Barta bounds for the odd (0,0) level of charges 3 and −1 in a plane at R = 5

An electron in ℝ² has H = −½Δ − 3/r_A + 1/r_B in atomic units, with A and B fixed 5 apart. With ξ = (r_A+r_B)/5 and η = (r_B−r_A)/5, the odd (0,0) state is y f(ξ)g(η), y being the coordinate across the axis, where f has no node and g has no node. We enclose its energy E without any integral.

Bounds are rounded outwards (lower ones down, upper ones up). Gaps come from the printed bounds.

For E = −(2/25)p², 2r_Ar_B(H−E) acts on fg as the sum of
X = −(ξ²−1)∂² − 3ξ∂ + p²(ξ²−1) − 10ξ and Y = −(1−η²)∂² + 3η∂ + p²(1−η²) − 20η.
X's lowest eigenvalue α and Y's lowest β grow with p and cancel at this level, so α + β ≥ 0 at some p proves E ≥ −(2/25)p². By Barta's inequality they lie within the ranges of Xf/f and Yg/g for positive trial functions.

From below, take p = 4.76, t = (ξ−1)/(ξ+1) in [0,1), and f = (ξ+1)^(−0.44) e^(−4.76ξ). Then Xf/f has the term (9.52×1.06 − 10)ξ ≥ 0.0912, and the rest is 4.8488 + 0.0264t, which runs from 4.8488 at t = 0 to 4.8752 at 1. Adding the ξ term's 0.0912, α ≥ 4.940.
Put g = exp(∫v dη) with v = 5.18 − 0.14η. Then Yg/g = 22.6576 − 20η − 22.6576η² − (1−η²)(26.6924 − 1.4504η + 0.0196η²) + 3η(5.18 − 0.14η)
= −4.0348 − 3.0096η + 3.5952η² − 1.4504η³ + 0.0196η⁴,
whose turning and end values are 4.0400 at η = −1, −4.8761 at 0.81, −4.8758 at 0.89 and −4.8800 at 1. So β ≥ −4.880, α + β ≥ 0.06, and E ≥ −(2/25)(4.76)² ≥ −1.813. Here and below, coefficients are shown rounded, but each step and value uses the exact ones.

From above, take p = 4.65, and f = (ξ+1)^(−0.43) e^(−4.65ξ). Then Xf/f has the term (9.3×1.07 − 10)ξ ≤ −0.049, and the rest is 4.644 + 0.030t, which runs from 4.644 at t = 0 to 4.674 at 1. Adding the ξ term's −0.049, α ≤ 4.63.
Put g = exp(∫v dη) with v = 6.6 − 1.7η. Then Yg/g = 21.623 − 20η − 21.623η² − (1−η²)(41.86 − 22.44η + 2.89η²) + 3η(6.6 − 1.7η)
= −20.238 + 22.24η + 12.248η² − 22.44η³ + 2.89η⁴,
whose turning and end values are −4.900 at η = −1, −25.669 at −0.41, −4.739 at 0.87 and −5.300 at 1. So β ≤ −4.73, α + β ≤ −0.1, and E ≤ −(2/25)(4.65)² ≤ −1.729.

At p = 4.76, β's floor −4.880 becomes −20.42 without the coefficient 5.18 and −5.37 without the coefficient −0.14.

Tuning p and the polynomials in the two exponents, of the listed degrees in t and η, gives these bounds on E. It starts from a fit to the finite-difference results below. The slack is how far the floors lie under α and β at the true p.
degrees | lower | upper | gap/(−E) | slack under α, β | time
0, 0 | −7.50 | none | – | 0.002, 15 | 6 ms
0, 1 | −1.81 | −0.88 | 52% | 0.002, 0.04 | 30 ms
1, 2 | −1.803 | −1.750 | 2.9% | 4×10⁻⁶, 0.005 | 70 ms
1, 3 | −1.8017 | −1.7961 | 0.31% | 4×10⁻⁶, 0.0005 | 80 ms
2, 4 | −1.80162 | −1.80104 | 0.032% | <10⁻⁶, 9×10⁻⁵ | 0.1 s
3, 6 | −1.801605 | −1.801577 | 0.0016% | <10⁻⁶, 7×10⁻⁵ | 0.2 s
4, 8 | −1.8016057 | −1.8015995 | 0.00034% | <10⁻⁶, 8×10⁻⁵ | 0.2 s

Finite differences, uncertified, give E ≈ −1.80160 and α = −β ≈ 4.908. At degree 2, the best Yg/g touches its floor at 0.77 (weight 0.63) and 1.00 (weight 0.37), the weights being the Lagrange multipliers of the search for the highest floor. As a distribution these have ⟨η⟩ = 0.86 and ⟨η²⟩ = 0.74, against the true 0.86 and 0.75.